Exactly solvable pieces for the SU(3) Heisenberg model on the square-octagon lattice, J = (1, 1/4)

SU(3) spins, each with three colours, sit on the infinite square-octagon lattice (4.8²). Its 2D cell has four sites (A1 to A4), and A4(0,−1) is A4 shifted by (0,−1) cells. Each cell's six bonds form two symmetry classes:
class 1, J₁ = 1: A1–A2, A1–A3, A2–A4, A3–A4 (making squares)
class 2, J₂ = 1/4: A1–A4(0,−1), A2–A3(1,0) (making dimers)
H = Σ J Pᵢⱼ counts each bond once, and Pᵢⱼ swaps two sites' colours. Bound the ground-state energy per site, e.

Decimal bounds are rounded outwards (lower ones down, upper ones up). Gaps and percentages come from the printed numbers.

Let pₖ be the mean of ⟨P⟩ over class k. The classes have 1 and 1/2 bonds per site, so e = p₁ + (1/8)p₂. An operator inequality on a small piece, averaged over its symmetry copies, constrains p₁ and p₂ in any state. Minimizing e under such constraints gives a lower bound. A piece's sites are numbered as listed. The sum C of all swaps within a set equals Σ (column − row) over the boxes of its Young diagram, which has at most three rows, and subsets' diagrams combine by the Littlewood–Richardson rule. Diagrams are given by row lengths, in the order of the C terms.

Single bonds allow −1 ≤ p₁, p₂ ≤ 1, so e ≥ −9/8, with the optimum p = (−1, −1).

Stars.
(a) On the three-arm star {A1, A2, A3, A4(0,−1)}, P₁₂+P₁₃+P₁₄ = C(1…4) − C(2…4) has minimum −2, at [2,1,1] [2,1] (C = −2, 0), and next −1, at [3,1] [3] (C = 2, 3). Its bonds 1–2, 1–3 (class 1) and 1–4 (class 2) give 2p₁ + p₂ ≥ −2, which the last optimum's −3 violates.
By p₁ ≥ −1 and (a), e = (3/4)p₁ + (1/8)(2p₁ + p₂) ≥ −3/4 − 1/4 = −1, now at p = (−1, 0).

Complete multipartite pieces.
(b) On the square {A1, A4, A2, A3} (opposite corners first), P₁₃+P₁₄+P₂₃+P₂₄ = C(1…4) − C(3,4) − C(1,2) has minimum −2, at [2,1,1] [2] [1,1] (C = −2, 1, −1) and [2,2] [2] [2] (C = 0, 1, 1), up to swapping like groups of sites, and next 0, for example at [2,1,1] [1,1] [1,1] (C = −2, −1, −1). Its four bonds of class 1 give 4p₁ ≥ −2, which the last optimum's −4 violates.
By (a) and (b), e = (1/8)(2p₁ + p₂) + (3/16)(4p₁) ≥ −1/4 − 3/8 = −5/8, now at p = (−1/2, −1).

Trial states give upper bounds.
A group of n sites, antisymmetrized in n colours, has P = −1 inside. Between groups of n and m sites with s colours in common, ⟨P⟩ = s/(nm).
Colour {A1, A2} with 1,2 and {A3, A4} with 1,3, and repeat in every cell. Then p₁ = (2 × (−1) + 2 × 1/4)/4 = −3/8 and p₂ = 1/4, so e ≤ −11/32 = −0.34375.
Colour {A1, A3(0,−1), A4(0,−1)} with 1,2,3, {A2, A3, A4} with 1,2,3, {A1(0,1), A2(0,1), A3(0,1)} with 1,2,3 and {A4(0,1), A1(0,2), A2(0,2)} with 1,2,3, and repeat by (1,1) and (1,−2). Then p₁ = (6 × (−1) + 6 × 1/3)/12 = −1/3 and p₂ = (2 × (−1) + 4 × 1/3)/6 = −1/9, so e ≤ −25/72 < −0.3472.
Random colours have e = 3/8, and the second state gains 13/18 on that.

Each row keeps the pieces above it, except in the last column. Gaps run from the exact fractions above to the −25/72 of the second state, relative to that gain.
pieces added | inequalities kept for these pieces (the strongest for each left side) | e ≥ | gap | e ≥ from these and single bonds
single bonds | 4 | −1.1250 | 108% | −1.1250
stars | 3 | −1.0000 | 90% | −1.0000
complete multipartite pieces | 1 | −0.6250 | 38% | −0.6250
The last column also rests on:
  for complete multipartite pieces, e = (1/8)p₂ + (1/4)(4p₁) ≥ −1/8 − 1/2 = −5/8
Of the inequalities kept in all rows together, two aren't printed above, as no bound in the table needs them.

So −0.6250 ≤ e ≤ −0.3472. The second state leaves slack 11/9 in (a) and 2/3 in (b). Multiplied by 1/8 and 3/16, that is 55% and 45% of the gap of 5/18. With e ≤ −25/72, the inequalities above force −0.500 ≤ p₁ ≤ −0.222. Separable pairs have p₁ ≥ 0, so there are entangled bonds in class 1.

With unweighted pieces alone, the bound depends on the number of colours as follows:
colours | inequalities that decide | e ≥
2 | 2p₁ ≥ −1 (two-arm star); 2p₁ + p₂ ≥ −1 (three-arm star) | −1/2
3 | 2p₁ + p₂ ≥ −2 (three-arm star); 4p₁ ≥ −2 (square) | −5/8
4, 5, 6 or 8 | p₁ ≥ −1 (bond); p₂ ≥ −1 (bond) | −9/8